Ground-state bootstrap of two coupled Kerr oscillators with one-photon driving

Bosonic modes a and b have, with no cut-off on the number of quanta,
  H = a†²a² − a†a + 2(a† + a) + b†²b² − b†b + 2(b† + b) + 0.25(a†²b + b†a²) − (a†b + b†a).
Bound its lowest eigenvalue E₀ on both sides.

Bounds, including derived ones, are rounded outwards (lower ones down, upper ones up). Widths and growth factors come from the printed numbers, and keep two significant digits.

Means are taken in a ground state, averaged over complex conjugation, so they are real. The equations of motion are
  [a, H] = 2a†a² + 0.5a†b − a − b + 2
  [b, H] = 2b†b² + 0.25a² − a − b + 2
Stationarity, ⟨[O, H]⟩ = 0, gives
  O = a: 2⟨a†a²⟩ + 0.5⟨b†a⟩ − ⟨a⟩ − ⟨b⟩ + 2 = 0
  O = b: 2⟨b†b²⟩ + 0.25⟨a²⟩ − ⟨a⟩ − ⟨b⟩ + 2 = 0
  O = a²: 4⟨a†a³⟩ + ⟨a†ab⟩ − 2⟨ab⟩ + 4⟨a⟩ + 0.5⟨b⟩ = 0
  O = a†b: −2⟨a†b†a²⟩ + 2⟨b†²ab⟩ + 0.25⟨a†a²⟩ − 0.5⟨b†ab⟩ − ⟨a†a⟩ + ⟨b†b⟩ + 2⟨a⟩ − 2⟨b⟩ = 0
  O = ab: 2⟨a†a²b⟩ + 2⟨b†ab²⟩ + 0.25⟨a³⟩ + 0.5⟨b†²a⟩ − ⟨a²⟩ − 2⟨ab⟩ − ⟨b²⟩ + 2⟨a⟩ + 2⟨b⟩ = 0
No operator lowers the ground energy, so ⟨O†[H, O]⟩ ≥ 0:
  O = a: −2⟨a†²a²⟩ − 0.5⟨b†a²⟩ + ⟨a†a⟩ + ⟨b†a⟩ − 2⟨a⟩ ≥ 0
  O = a†: 2⟨a†²a²⟩ + 0.5⟨b†a²⟩ + 3⟨a†a⟩ − ⟨b†a⟩ + 2⟨a⟩ − 1 ≥ 0
  O = b: −2⟨b†²b²⟩ − 0.25⟨b†a²⟩ + ⟨b†a⟩ + ⟨b†b⟩ − 2⟨b⟩ ≥ 0
  O = b†: 2⟨b†²b²⟩ + 0.25⟨b†a²⟩ − ⟨b†a⟩ + 3⟨b†b⟩ + 2⟨b⟩ − 1 ≥ 0
  O = a†a: −⟨b†a²⟩ + ⟨b†a⟩ − 2⟨a⟩ ≥ 0
  O = a†b: 2⟨a†²b†a²b⟩ − 2⟨a†b†²ab²⟩ − 0.25⟨a†b†a³⟩ + 0.5⟨b†²a²b⟩ + ⟨a†b†a²⟩ + 4⟨a†b†ab⟩ − ⟨b†²ab⟩ − 2⟨b†²b²⟩ − 0.25⟨b†a²⟩ − 2⟨a†ab⟩ + 2⟨b†ab⟩ + ⟨b†a⟩ − 2⟨b⟩ ≥ 0

For a short certificate, H equals −14.17 + v†Gv, where the positive pivots of G's Gaussian elimination show that it is a sum of squares:
  v = (a², b†b, a†a, b, a, b†, a†, 1), G = [0.2924, 0, 0, 0.25, 0.4416, 0, 0, 0.4667; 0, 1, 0, −0.6098, 0.1516, 0.6098, −0.1516, −2.18; 0, 0, 0.7076, 0.1358, −0.8896, −0.1358, 0.448, −2.259; 0.25, −0.6098, 0.1358, 1.8302, −0.7716, 0, 0.0242, 2.037; 0.4416, 0.1516, −0.8896, −0.7716, 2.4805, −0.0242, −0.4667, 2.729; 0, 0.6098, −0.1358, 0, −0.0242, 0.5298, −0.2284, −0.6468; 0, −0.1516, 0.448, 0.0242, −0.4667, −0.2284, 0.3299, −1.177; 0.4667, −2.18, −2.259, 2.037, 2.729, −0.6468, −1.177, 13.3103], pivots ≈ 0.29, 1.0, 0.71, 1.2, 0.028, 0.0018, 0.0018, 0.036
So E₀ ≥ −14.17.

By themselves, squares O†O with O above degree 2 add nothing, since their leading terms can't cancel. They count in the rows that impose both ⟨O†O⟩ ≥ 0 and ⟨O†[H, O]⟩ ≥ 0. The table has the least and greatest ⟨H⟩ that the constraints allow, for all O up to a degree, from exactly checked semidefinite duals. The width between them is relative to 1.25, the best upper bound's gain over the best coherent state, whose energy is about −12.739.

constraints | free moments | lower | upper | width | seconds
squares only | 37 | −13.9876 | none | — | 0.04
both, degree 2 | 55 | −13.9876 | −13.28 | 0.57 | 0.1
both, degree 3 | 126 | −13.9852217 | −13.985126 | 7.7×10⁻⁵ | 2
both, degree 4 | 236 | −13.98521951 | −13.98521950 | 8.0×10⁻⁹ | 21

A trial state with 30 oscillator states a mode gives E₀ ≤ −13.98521950. With constraints left out at degree 3, each bound's distance from the opposite end of the best interval, [−13.98521951, −13.98521950], grows by the factor in brackets:

restriction | lower | upper
O above degree 2 only annihilates | −13.9867 (×670) | −13.934 (×550)
O above degree 2 has at most one creation operator | −13.98594 (×330) | −13.974 (×120)
no O above degree 2 mixes modes | −13.98545 (×100) | −13.974 (×120)
⟨O†[H, O]⟩ ≥ 0 only to degree 2, stationarity kept | −13.98540 (×82) | −13.9814 (×41)
⟨O†O⟩ only to degree 2 | −13.9866 (×630) | −13.962 (×250)

With ⟨H⟩ at most the trial state's energy, the constraints bound other means, beside uncertified values.

mean of | certified at degree 3 | an optimum with squares only
a†a | [2.26089, 2.26090] | 2.26
b†b | [2.16248, 2.16250] | 2.16
a†²a² | [4.06586, 4.06589] | 4.06
a† + a | [−2.92269, −2.92267] | −2.92
a†² + a² | [3.65519, 3.65521] | 3.65
a†b + b†a | [4.28066, 4.28068] | 4.28
a†b† + ab | [3.86101, 3.86103] | 3.86
a†b†ab | [4.64797, 4.64800] | 4.65

The best coherent state, rounded to a = −1.4 and b = −1.4, gives E₀ ≤ −12.728. The ratio ⟨a†²a²⟩/⟨a†a⟩² is in [0.7954, 0.7955], so the number distribution is narrower than Poisson's. The variance of a + a† is in [0.6348, 0.6351], below the vacuum's 1. The covariance of a†a and b†b is negative, in [−0.24123, −0.24112].